Stretching zero-point energy of 3,3-difluoropropene

Consider the 8 bonds of 3,3-difluoropropene (SMILES C=CC(F)F), with the dihedral H–C–C–C near 115°, leaving out all other motion: 1 is C–F (1.359 Å, a = 2.07 Å⁻¹); 2 is C–C (1.500 Å, a = 1.8 Å⁻¹); 3 is C–C (1.333 Å, a = 1.83 Å⁻¹); 4 is C–F (1.365 Å, a = 2.08 Å⁻¹); 5 is C–H (1.107 Å, a = 1.97 Å⁻¹); 6 is C–H (1.095 Å, a = 1.91 Å⁻¹); 7 is C–H (1.093 Å, a = 1.9 Å⁻¹); 8 is C–H (1.093 Å, a = 1.91 Å⁻¹). With Δrᵢ a bond's extension and aᵢ its Morse parameter, let xᵢ = aᵢΔrᵢ ∈ ℝ, pᵢ = −i∂/∂xᵢ and yᵢ = 1 − exp(−xᵢ). Wilson's kinetic matrix and B3LYP/def2-SVP force constants, rounded and without couplings under 0.4%, give symmetric matrices g and f. In cm⁻¹, H = p·gp + y·fy, with

p·gp = 9.82p₁² + 9.1p₂² + 9.41p₃² + 9.92p₄² + 70.4p₅² + 66.1(p₆² + p₈²) + 65.5p₇² − 3.8(p₁p₂ + p₂p₅) − 3.7p₁p₄ − 3.5p₁p₅ − 5.2(p₂p₃ + p₃p₆) − 3.6p₂p₄ − 4p₂p₆ − 5p₃p₇ − 5.1p₃p₈ − 3.4p₄p₅ − 4.7p₇p₈,
y·fy = 35400y₁² + 38100y₂² + 75600y₃² + 34100y₄² + 33000y₅² + 38200y₆² + 39400y₇² + 38900y₈² + 5300y₁y₂ + 9100y₁y₄ + 2900y₁y₅ + 340y₁y₇ + 3700y₂y₃ + 6300y₂y₄ + 1700y₂y₅ + 350y₂y₆ − 820y₂y₇ + 1100y₃y₆ + 960y₃y₇ + 790y₃y₈ + 3000y₄y₅.

Bound its lowest eigenvalue E. All claims are about this model, not about experiment.

Bounds, including any figure marked "at least", are rounded outwards (lower ones down, upper ones up); within lower bounds, ε and d·η/2 are rounded up, and the bonds' energies down. The percentages below come from the printed numbers.

Uncoupled, each bond would be a Morse oscillator with energy √(gᵢᵢfᵢᵢ) − gᵢᵢ/4, in all 587.145 + 586.546 + 841.090 + 579.132 + 1506.605 + 1572.506 + 1590.081 + 1586.999 = 8850.104. Since |2gᵢⱼpᵢpⱼ| ≤ ε(gᵢᵢpᵢ² + gⱼⱼpⱼ²) for ε = |gᵢⱼ|/√(gᵢᵢgⱼⱼ), and likewise for f, paying for the cross terms leaves the shares (0.544, 0.17, 0.41, 0.557, 0.792, 0.813, 0.863, 0.861) of the gᵢᵢ and (0.748, 0.764, 0.937, 0.736, 0.888, 0.984, 0.975, 0.992) of the fᵢᵢ. So E ≥ 374.76 + 211.81 + 521.81 + 371 + 1264.3 + 1407.83 + 1459.45 + 1467.71 = 7078.67, and with one quantum in bond 2 the next level is at least 7499.99.

Completing a square with any vector field F(x) gives p·gp ≥ div F − F·g⁻¹F. Take F = N(y − η) for a matrix N with diagonal d, so that div F = Σdᵢ(1 − yᵢ), and put η = f⁻¹d/2. What remains is a quadratic form, and

E ≥ tr N − d·η/2 whenever f − Nᵀg⁻¹N ⪰ 0.

For N = diag(463.4, 315.8, 537.5, 463.5, 1430.1, 1456, 1503.3, 1500.2) that matrix has the pivots 10800, 24000, 38600, 9310, 2410, 3160, 3040, 4.46, and E ≥ 7669.8 − 61.27. The choice N = √(gf) makes the matrix vanish. Its trace is half the sum of the harmonic frequencies 946.8, 1181.7, 1211.5, 1695.5, 3043.5, 3159.6, 3185.3, 3266.9, which before their rounding is at least 8845.38. It has d = (573.44, 561.64, 828.63, 565.36, 1522.12, 1587.17, 1604.97, 1602.06) and η = (0.00588, 0.00585, 0.00495, 0.00598, 0.0224, 0.0207, 0.0203, 0.0205), whose unrounded values give d·η/2 ≤ 73.30.

From above, take the product of exp(−bᵢ(1 − mᵢ)xᵢ + bᵢyᵢ), with b = (60.04, 64.71, 89.63, 58.63, 21.65, 24.04, 24.53, 24.26) and means ⟨y⟩ = m = (0.00606, 0.00618, 0.00504, 0.00616, 0.0224, 0.0207, 0.0204, 0.0206). Its energy is 4389.55 (kinetic) + 4389.26 (variances) + 74.02 (m·fm). Ritz's method multiplies it by polynomials in y. Each distance below is to the best opposite bound, 8772.08 or 8772.39, relative to the anharmonic correction 73.30.

method | bound | distance | time
N diagonal | ≥ 7608.53 | 1590% | 50 ms
N on bonds that meet (32 entries) | ≥ 8745.6 | 37% | 60 ms
N full (64 entries) | ≥ 8772.08 | 0.42% | 30 ms
degree 0 (1 function) | ≤ 8852.9 | 110% | 50 ms
degree 2 (45 functions) | ≤ 8777.5 | 7.4% | 50 ms
degree 4 (495 functions) | ≤ 8772.71 | 0.86% | 80 ms
degree 6 (3003 functions) | ≤ 8772.39 | 0.42% | 200 ms

Temple's inequality cannot start, since 7499.99 is 1270 below the trial energy. So 8772.08 ≤ E ≤ 8772.39 for 3,3-difluoropropene, and the uncoupled value is too high by at least 77.

Forcing some entries of N to zero, and maximizing its trace again, shows what the 5 kinds of pair with the largest |NᵢⱼNⱼᵢ| are worth; the loss is the fall in the lower bound. Couplings are relative to the geometric mean of the diagonal, and the correlation of the y's is the Ritz state's.

pairs | bonds | in g | in f | correlation | loss
(2,3) | C–C, C–C | −0.281 | 0.034 | −0.163 | 170
(3,6) | C–C, C–H | −0.104 | 0.010 | −0.056 | 100
(3,8) | C–C, C–H | −0.102 | 0.007 | −0.053 | 99
(3,7) | C–C, C–H | −0.101 | 0.009 | −0.054 | 95
(1,2) | C–F, C–C | −0.201 | 0.072 | −0.137 | 86

For other masses, recalculate the full N, and the Ritz value at degree 6 with b and m adapted to the new g. A deuteron on bond 5 makes g₅₅ = 37.97 and 8371.08 ≤ E ≤ 8371.41. A deuteron on bond 6 makes g₆₆ = 35.61 and 8352.80 ≤ E ≤ 8353.12. A deuteron on bond 7 makes g₇₇ = 35.33 and 8350.51 ≤ E ≤ 8350.82. A deuteron on bond 8 makes g₈₈ = 35.61 and 8350.57 ≤ E ≤ 8350.89. These brackets do not decide which site is lowest.

Gaps and ratios use the printed bounds unless stated. Intermediate decimals and uncertified values are each rounded from full precision. The final lower bound is that of the full N, kept to eight decimals.